Free energy of a sixteen-vertex model on the square lattice

Each edge of the infinite square lattice is empty (0) or carries a bond (1). A vertex has Boltzmann weight 1 with no bond or one bond; 3 with three bonds; 2 with four bonds; and is otherwise forbidden. Bound κ = lim Z^(1/N), where Z sums these weights on a rectangle of N vertices, with the outgoing edges free. The free energy per vertex is −kT ln κ.

Bounds are rounded outwards (lower ones down, upper ones up), and the gaps between them come from the printed numbers.

Let λₙ and μₙ be the growth factors of Z per row on an open strip and on a cylinder, with rows of n vertices. Building Z column by column instead uses a matrix S that is symmetric, because the weights are mirror symmetric. Rayleigh's principle for S, with half of a strip as trial vector, gives κ^(n−m) ≥ λₙ/λₘ for even m < n, and tr Sⁿ gives κⁿ ≤ μₙ for even n (Calkin–Wilf).

Each growth factor is the top eigenvalue of a transfer matrix T, in which a row stands for the n edges that lead to the next. Rows equivalent under spatial symmetry form one class. Entry (i, j) sums the weights of all rows of class j that can follow one of class i. Rows that are forbidden, or that nothing can follow, are left out.

With no vertices a row is one free edge, so λ₀ = 2.
Strip of 1, on 0, 1: T = [3 4; 4 8], so λ₁ = (11 + √89)/2 ≈ 10.217.
Strip of 2, on 00, 01, 11: T = [5 10 10; 5 21 18; 10 36 34] has the characteristic factor x³ − 60x² + 191x − 130, so λ₂ ≈ 56.670.
Cylinder of 2, joined both ways round, on 00, 01, 11: T = [3 2 10; 1 16 6; 10 12 22] has the characteristic factor x³ − 41x² + 292x + 564, so μ₂ ≈ 30.991.
Strip of 3, on 000, 001, 010, 011, 101, 111: T = [8 18 7 22 7 28; 9 26 11 49 17 48; 7 22 14 54 28 36; 11 49 27 85 48 72; 7 34 28 96 39 84; 28 96 36 144 84 140] maps (5, 9, 9, 16, 17, 29) to (1548, 2843, 2743, 5003, 5228, 9120), so 2743/9 ≤ λ₃ ≤ 2843/9. Numerically, λ₃ ≈ 312.62.
Cylinder of 3, on 000, 001, 011, 111: T = [4 15 3 28; 5 10 52 18; 1 52 57 48; 28 54 144 62] maps (4, 6, 11, 19) to (671, 994, 1855, 3198), so 994/6 ≤ μ₃ ≤ 1855/11. Numerically, μ₃ ≈ 168.11.
Strip of 4, on 0000, 0001, 0010, 0011, 0101, 0110, 0111, 1001, 1011, 1111: T = [13 28 24 42 22 13 58 17 26 82; 14 47 32 52 38 29 133 35 62 138; 12 32 38 74 49 30 120 13 127 90; 21 52 74 165 96 45 177 27 217 186; 11 38 49 96 130 75 219 35 237 162; 13 58 60 90 150 73 198 82 180 162; 29 133 120 177 219 99 359 138 348 306; 17 70 26 54 70 82 276 73 138 234; 13 62 127 217 237 90 348 69 411 330; 82 276 180 372 324 162 612 234 660 586] maps (4, 7, 7, 12, 12, 12, 22, 13, 23, 40) to (6715, 12364, 11704, 21314, 21469, 20676, 37763, 22767, 39109, 68942), so 11704/7 ≤ λ₄ ≤ 21469/12. Numerically, λ₄ ≈ 1725.2.
Cylinder of 4, on 0000, 0001, 0011, 0101, 0111, 1111: T = [7 24 44 14 4 82; 6 43 38 9 160 54; 11 38 161 60 174 126; 7 18 120 100 234 90; 1 160 174 117 438 150; 82 216 504 180 600 322] maps (4, 6, 11, 11, 19, 34) to (3674, 5675, 10293, 10062, 17587, 31496), so 10062/11 ≤ μ₄ ≤ 5675/6. Numerically, μ₄ ≈ 927.36.

Each eigenvalue lies between a Rayleigh quotient and the largest ratio (Tv)ᵢ/vᵢ of a positive vector (Collatz–Wielandt), and what follows uses those enclosures unrounded, or the exact values. The table takes the best m, and gives the least gap so far in ln κ over the estimated entropy, Δ ≈ 0.789 per vertex.
n | m | κ ≥ | κ ≤ | gap/Δ | time
1 | 0 | 5.1084 | – | – | <0.01 s
2 | 0 | 5.3230 | 5.5670 | 5.7% | <0.01 s
3 | 2 | 5.5165 | – | 1.2% | <0.01 s
4 | 2 | 5.51743 | 5.51839 | 0.022% | <0.01 s
5 | 4 | 5.51822 | – | 0.0039% | <0.01 s
6 | 4 | 5.5182313 | 5.5182351 | 8.7×10⁻⁵% | <0.01 s
7 | 6 | 5.51823426 | – | 1.9×10⁻⁵% | <0.01 s
8 | 6 | 5.518234276 | 5.518234293 | 3.9×10⁻⁷% | <0.01 s

Parity matters here: λ₂/λ₁ = 5.547 exceeds κ.

Altogether 1.7080579315 ≤ ln κ ≤ 1.7080579347. With all weights raised to the powers 1 ∓ 0.0002, μ₈ gives κ ≤ 5.517219769 and κ ≤ 5.519249031. As ln κ is convex in that power, chords to κ ≥ 5.518234276 bound its slope, the mean log weight per vertex: 0.919316 ≤ ⟨ln w⟩ ≤ 0.919372. So the entropy has 0.788685 ≤ ln κ − ⟨ln w⟩ ≤ 0.788742.